A sum of squares for spinless fermions on two triangles that share a side

The c are fermion operators, and n = c†c. There are N particles. Enclose the lowest eigenvalue E₀ of
  (a) H = 3n₁n₂ + 3n₁n₃ + 3n₂n₃ + 3n₂n₄ + 3n₃n₄ + (c†₁c₂ + c†₁c₃ + c†₂c₃ + c†₂c₄ + c†₃c₄ + h.c.); N = 2
  (b) H = 2n₁n₂ + 2n₁n₃ + 2n₂n₃ + 2n₂n₄ + 2n₃n₄ − (2c†₁c₂ + 2c†₁c₃ + 3c†₂c₃ + 2c†₂c₄ + 2c†₃c₄ + h.c.); N = 2

Bounds are rounded outwards (lower ones down, upper ones up). Unless stated otherwise, percentages come from the rounded numbers as printed.

(a) The aim is to write the energy as a constant plus squares A†A, whose means cannot be negative. H is unchanged by complex conjugation and the site permutations (1 4) and (2 3). Average the ground state over the group that these generate, and write ≃ between operators that then have equal means. Then H ≃ 8c†₁c₂ + 2c†₂c₃ + 12n₁n₂ + 3n₂n₃. Take
  A₁ = c₁ − n₂c₁ + 3n₄c₂ + 5n₄c₃
    A₁†A₁ = n₁ − n₁n₂ + 9n₂n₄ + 25n₃n₄ + (3n₄c†₁c₂ + 5n₄c†₁c₃ + 15n₄c†₂c₃ − 5n₂n₄c†₁c₃ + h.c.) ≃ n₁ + 33n₁n₂ + 30n₁c†₂c₃ + 16n₁c†₂c₄ − 10n₁n₂c†₃c₄
  A₂ = 2c†₃ − n₁c†₃ − n₂c†₃ − n₄c†₃
    A₂†A₂ = 4 − 3n₁ − 3n₂ − 4n₃ − 3n₄ + 2n₁n₂ + 3n₁n₃ + 2n₁n₄ + 3n₂n₃ + 2n₂n₄ + 3n₃n₄ − 2n₁n₂n₃ − 2n₁n₃n₄ − 2n₂n₃n₄ ≃ 4 − 6n₁ − 7n₂ + 10n₁n₂ + 2n₁n₄ + 3n₂n₃ − 4n₁n₂n₃ − 2n₁n₂n₄
  A₃ = 13 − 16n₁ + 4n₄ + 5c†₂c₁ + 4c†₂c₃ + 6c†₃c₁ + 2c†₃c₂ + 8c†₄c₂ + 6n₃n₄
    A₃†A₃ = 169 − 99n₁ + 68n₂ + 16n₃ + 120n₄ − 25n₁n₂ − 36n₁n₃ − 128n₁n₄ − 20n₂n₃ − 64n₂n₄ + 240n₃n₄ − 192n₁n₃n₄ + (77c†₁c₂ + 98c†₁c₃ + 78c†₂c₃ + 136c†₂c₄ − 126n₁c†₂c₃ − 128n₁c†₂c₄ − 20n₂c†₁c₃ − 16n₂c†₃c₄ − 12n₃c†₁c₂ + 48n₃c†₂c₄ + 20n₄c†₁c₂ + 60n₄c†₁c₃ + 36n₄c†₂c₃ − 48c†₁c†₄c₃c₂ + 30n₃n₄c†₁c₂ + h.c.) ≃ 169 + 21n₁ + 84n₂ + 622c†₁c₂ + 156c†₂c₃ + 115n₁n₂ − 128n₁n₄ − 20n₂n₃ − 180n₁c†₂c₃ − 96n₁c†₂c₄ − 192n₁n₂n₄ + 60n₁n₂c†₃c₄
  (Σn − 2) ≃ −2 + 2n₁ + 2n₂, whose mean is 0
Let W = 6A₁†A₁ + 64A₂†A₂ + A₃†A₃ + 182(Σn − 2), and compare it with the energy term by term:
operator | coefficient in W | in 80H
c†₁c₂ | 622 | 640
c†₂c₃ | 156 | 160
n₁n₂ | 6·33 + 64·10 + 115 = 953 | 960
n₂n₃ | 64·3 − 20 = 172 | 240
n₁ | 6 + 64·(−6) + 21 + 182·2 = 7 | 0
n₁c†₂c₄ | 6·16 − 96 = 0 | 0
n₁n₂c†₃c₄ | 6·(−10) + 60 = 0 | 0
n₁c†₂c₃ | 6·30 − 180 = 0 | 0
n₂ | 64·(−7) + 84 + 182·2 = 0 | 0
n₁n₂n₃ | 64·(−4) = −256 | 0
n₁n₄ | 64·2 − 128 = 0 | 0
n₁n₂n₄ | 64·(−2) − 192 = −320 | 0
1 | 64·4 + 169 + 182·(−2) = 61 | 0
So 80H ≃ W − 61 − 7n₁ + 18c†₁c₂ + 4c†₂c₃ + 7n₁n₂ + 68n₂n₃ + 256n₁n₂n₃ + 320n₁n₂n₄. As ⟨W⟩ ≥ 0 and products of n's have means in [0, 1] and the other terms in [−½, ½], E₀ ≥ (−61 − 7 − 9 − 2)/80 = −0.9875.

For an upper bound, take the state (unnormalized; a ket lists its sites' occupations, and its own creation operators stand in the order of those sites):
  |1100⟩ + |1010⟩ − 5|1001⟩ + |0101⟩ + |0011⟩ on sites 1, 2, 3 and 4, with ⟨c†₁c₂⟩ = ⟨c†₁c₃⟩ = ⟨c†₂c₄⟩ = ⟨c†₃c₄⟩ = −5/29, ⟨c†₂c₃⟩ = 2/29, ⟨n₁n₂⟩ = ⟨n₁n₃⟩ = ⟨n₂n₄⟩ = ⟨n₃n₄⟩ = 1/29, ⟨n₂n₃⟩ = 0
This gives 8·(−5/29) + 2·(2/29) = −36/29 from the hopping and 12·(1/29) = 12/29 from the interaction. So ⟨H⟩ = −24/29 ≤ −0.8275.

Hence −0.9875 ≤ E₀ ≤ −0.8275, a gap of 13% of the energy that the trial state gains by hopping (1.241). Numerically (uncertified) E₀ ≈ −0.8284, so the lower bound has over 99% of the slack. Of the unrounded lower bound's slack in the ground state, in shares rounded to add up, the squares in turn hold 19%, 0%, 11%, and the leftover terms 70%.

(b) Average as before. Then H ≃ −16c†₁c₂ − 6c†₂c₃ + 8n₁n₂ + 2n₂n₃. Take
  A₁ = 10n₁ + 2n₂ + 2n₃ − 3n₄ − 10c†₁c₂ − 2c†₁c₃ + 10c†₂c₃ − 10c†₂c₄ − 11c†₃c₄ − 3n₁n₂ + 6n₁n₃ − 13n₂n₄
    A₁†A₁ = 100n₁ + 104n₂ + 108n₃ + 230n₄ − 123n₁n₂ + 216n₁n₃ − 60n₁n₄ − 92n₂n₃ + 83n₂n₄ − 133n₃n₄ − 24n₁n₂n₃ − 164n₁n₂n₄ − 36n₁n₃n₄ − 52n₂n₃n₄ − 156n₁n₂n₃n₄ − (100c†₁c₂ + 20c†₁c₃ − 40c†₂c₃ + 20c†₂c₄ + 122c†₃c₄ − 50n₁c†₂c₃ + 70n₁c†₂c₄ + 176n₁c†₃c₄ − 2n₂c†₁c₃ − 78n₂c†₃c₄ + 60n₃c†₁c₂ + 20n₃c†₂c₄ − 30n₄c†₁c₂ − 6n₄c†₁c₃ + 270n₄c†₂c₃ − 90c†₁c†₄c₃c₂ − 33n₁n₂c†₃c₄ + 60n₁n₃c†₂c₄ − 26n₂n₄c†₁c₃ + h.c.) ≃ 330n₁ + 212n₂ − 524c†₁c₂ + 80c†₂c₃ + 43n₁n₂ − 60n₁n₄ − 92n₂n₃ − 440n₁c†₂c₃ − 420n₁c†₂c₄ − 76n₁n₂n₃ − 200n₁n₂n₄ − 2n₁n₂c†₃c₄ − 156n₁n₂n₃n₄
  A₂ = c†₁c†₄ + 2c†₂c†₄ + 2c†₃c†₄ (a Q condition, as squares of pairs c†c† are called)
    A₂†A₂ = 9 − n₁ − 4n₂ − 4n₃ − 9n₄ + n₁n₄ + 4n₂n₄ + 4n₃n₄ − (2c†₁c₂ + 2c†₁c₃ + 4c†₂c₃ − 2n₄c†₁c₂ − 2n₄c†₁c₃ − 4n₄c†₂c₃ + h.c.) ≃ 9 − 10n₁ − 8n₂ − 8c†₁c₂ − 8c†₂c₃ + 8n₁n₂ + n₁n₄ + 8n₁c†₂c₃ + 8n₁c†₂c₄
  (Σn − 2) ≃ −2 + 2n₁ + 2n₂, whose mean is 0
Let W = A₁†A₁ + 55A₂†A₂ + 110(Σn − 2):
operator | in W | in 60H
c†₁c₂ | −524 + 55·(−8) = −964 | −960
c†₂c₃ | 80 + 55·(−8) = −360 | −360
n₁n₂ | 43 + 55·8 = 483 | 480
n₂n₃ | −92 | 120
n₁ | 330 + 55·(−10) + 110·2 = 0 | 0
n₁n₄ | −60 + 55 = −5 | 0
n₁c†₂c₃ | −440 + 55·8 = 0 | 0
n₁c†₂c₄ | −420 + 55·8 = 20 | 0
n₁n₂n₄ | −200 | 0
n₂ | 212 + 55·(−8) + 110·2 = −8 | 0
n₁n₂n₃ | −76 | 0
n₁n₂c†₃c₄ | −2 | 0
n₁n₂n₃n₄ | −156 | 0
1 | 55·9 + 110·(−2) = 275 | 0
So 60H ≃ W − 275 + 8n₂ + 4c†₁c₂ − 3n₁n₂ + 5n₁n₄ + 212n₂n₃ − 20n₁c†₂c₄ + 76n₁n₂n₃ + 200n₁n₂n₄ + 2n₁n₂c†₃c₄ + 156n₁n₂n₃n₄. Thus E₀ ≥ (−275 − 2 − 3 − 10 − 1)/60 = −4.85.

For an upper bound, take the state:
  3|1100⟩ + 3|1010⟩ + 5|1001⟩ + 3|0101⟩ + 3|0011⟩ on sites 1, 2, 3 and 4, with ⟨c†₁c₂⟩ = ⟨c†₁c₃⟩ = ⟨c†₂c₄⟩ = ⟨c†₃c₄⟩ = 15/61, ⟨c†₂c₃⟩ = 18/61, ⟨n₁n₂⟩ = ⟨n₁n₃⟩ = ⟨n₂n₄⟩ = ⟨n₃n₄⟩ = 9/61, ⟨n₂n₃⟩ = 0
This gives −16·(15/61) − 6·(18/61) = −348/61 from the hopping and 8·(9/61) = 72/61 from the interaction. So ⟨H⟩ = −276/61 ≤ −4.5245.

Hence −4.85 ≤ E₀ ≤ −4.5245, a gap of 5.7% of the energy that the trial state gains by hopping (5.705). Numerically E₀ ≈ −4.5311, so the lower bound has 98% of the slack. The squares hold 16%, 0%, and the leftover terms 84%.